Barta and Temple with polynomials for a Coulomb-plus-linear potential in a ball

(a) A particle in the unit ball, with ψ = 0 on the boundary, has H = −∇² + V with V = 4r − 2/r (ħ²/2m = 1). E₀ is its lowest energy with angular momentum ℓ = 2. Enclose E₀.
(b) As in (a), with V = 12r − 2/r.

Bounds are rounded outwards (lower ones down, upper ones up), the second level without V is rounded down, and energy variances are rounded up. Gaps and percentages come from the rounded numbers as printed.

(a) Writing ψ = r²Yf(r), with Y a spherical harmonic, makes f a radial function in 7 dimensions, with ∇²f = f″ + 6f′/r and weight r⁶.

If f > 0 inside, Barta's inequality gives E₀ ≥ inf U, where U = Hf/f.

For f = (1 − r)(1 − 3r/4) = 1 − 7r/4 + 3r²/4, Hf = 17/(2r) − 7 + 5r/2 − 7r² + 3r³, and
  r(4 − 3r)(U − 154/5) = 34 − 586r/5 + 542r²/5 − 12r³ = (r − 3/5)²(94 − 12r) + (4/25 − 2r/25) ≥ 0
so E₀ ≥ 154/5 = 30.8.

Without V the second level of this sector is j² > 82, with j the second zero of the Bessel function of order 5/2. As for hydrogen, −(1/25)∇² − 2/r ≥ −(1/3)²/(1/25) = −25/9, which leaves 24/25 of the kinetic energy. As
  V + 2/r = 4r ≥ 0
H's second level is E₁ ≥ 1968/25 − 25/9 > 75 = ρ. If E₁ ≥ ρ, then (H − E₀)(H − ρ) ≥ 0, so a state of mean energy η < ρ and variance σ² gives Temple's bounds η − σ²/(ρ − η) ≤ E₀ ≤ η.

For f = 1 − 3r/2 + r²/4 + r³/4, (H − 33)f = 7/r − 67/2 + 47r − 59r²/4 − 29r³/4 + r⁴. Averaging over the normalized measure, ⟨rⁿ⟩ = 7/(n + 7). Then
  ‖f‖² = ⟨1 − 3r + 11r²/4 − r³/4 − 11r⁴/16 + r⁵/8 + r⁶/16⟩ = 1 − 21/8 + 77/36 − 7/40 − 7/16 + 7/96 + 7/208 = 149/18720
  (f, (H − 33)f) = ⟨7/r − 44 + 99r − 735r²/8 + 73r³/4 + 319r⁴/16 − 7r⁵ − 25r⁶/16 + r⁷/4⟩ = 49/6 − 44 + 693/8 − 1715/24 + 511/40 + 203/16 − 49/12 − 175/208 + 1/8 = −1/260
  ‖(H − 33)f‖² = ⟨49/r² − 469/r + 7121/4 − 6711r/2 + 12383r²/4 − 3547r³/4 − 8495r⁴/16 + 2463r⁵/8 + 369r⁶/16 − 29r⁷/2 + r⁸⟩ = 343/5 − 3283/6 + 7121/4 − 46977/16 + 86681/36 − 24829/40 − 59465/176 + 5747/32 + 2583/208 − 29/4 + 7/15 = 12511/205920
so η = 33 + (−1/260)/(149/18720) = 4845/149 and σ² = (12511/205920)/(149/18720) − (72/149)² < 7.4. Thus E₀ ≥ 4845/149 − 7.4/(75 − 4845/149) > 32.342.

So 32.342 ≤ E₀ ≤ 32.517, a gap of 0.53% of the kinetic energy (33.3). Numerically (uncertified) E₀ ≈ 32.4993. On the same scale the lower bounds 30.800 and 32.342 miss it by 5.1% and 0.47%, and the upper by 0.053%.

(b) For f = (1 − r)(1 − 3r/4) = 1 − 7r/4 + 3r²/4, Hf = 17/(2r) − 7 + 21r/2 − 21r² + 9r³, and
  r(4 − 3r)(U − 106/3) = 34 − 406r/3 + 154r² − 36r³ = (r − 1/2)²(791/12 − 36r) + (625/12)(r − 29/50)² ≥ 0
so E₀ ≥ 106/3 > 35.333.

For f = (1 − r)(1 − 7r/6 + r²/3) = 1 − 13r/6 + 3r²/2 − r³/3, Hf = 11/r − 50/3 + 17r − 76r²/3 + 18r³ − 4r⁴, and
  r(2 − r)(3 − 2r)(U − 36) = 66 − 250r + 320r² − 156r³ + 24r⁴ = (r − 2/3)²[(1 − r)(100 − 24r) + 95/6] + (169/6)(r − 28/39)² ≥ 0
so E₀ ≥ 36.

As for hydrogen, −(1/25)∇² − 2/r ≥ −(1/3)²/(1/25) = −25/9, which leaves 24/25 of the kinetic energy. As
  V + 2/r = 12r ≥ 0
H's second level is E₁ ≥ 1968/25 − 25/9 > 75 = ρ.

For f = 1 − 7r/4 + 3r²/4, (H − 38)f = 17/(2r) − 45 + 77r − 99r²/2 + 9r³. Averaging over the normalized measure, ⟨rⁿ⟩ = 7/(n + 7). Then
  ‖f‖² = ⟨1 − 7r/2 + 73r²/16 − 21r³/8 + 9r⁴/16⟩ = 1 − 49/16 + 511/144 − 147/80 + 63/176 = 13/1980
  (f, (H − 38)f) = ⟨17/(2r) − 479/8 + 1297r/8 − 218r² + 1227r³/8 − 423r⁴/8 + 27r⁵/4⟩ = 119/12 − 479/8 + 9079/64 − 1526/9 + 8589/80 − 2961/88 + 63/16 = −71/31680
  ‖(H − 38)f‖² = ⟨289/(4r²) − 765/r + 3334 − 15543r/2 + 10537r² − 8433r³ + 15345r⁴/4 − 891r⁵ + 81r⁶⟩ = 2023/20 − 1785/2 + 3334 − 108801/16 + 73759/9 − 59031/10 + 9765/4 − 2079/4 + 567/13 = 443/9360
so η = 38 + (−71/31680)/(13/1980) = 7833/208 and σ² = (443/9360)/(13/1980) − (71/208)² < 7.1. Thus E₀ ≥ 7833/208 − 7.1/(75 − 7833/208) > 37.468.

So 37.468 ≤ E₀ ≤ 37.659, a gap of 0.57% of the kinetic energy (33.4). Numerically (uncertified) E₀ ≈ 37.5888. On the same scale the lower bounds 35.333, 36.000 and 37.468 miss it by 6.8%, 4.8% and 0.36%, and the upper by 0.21%.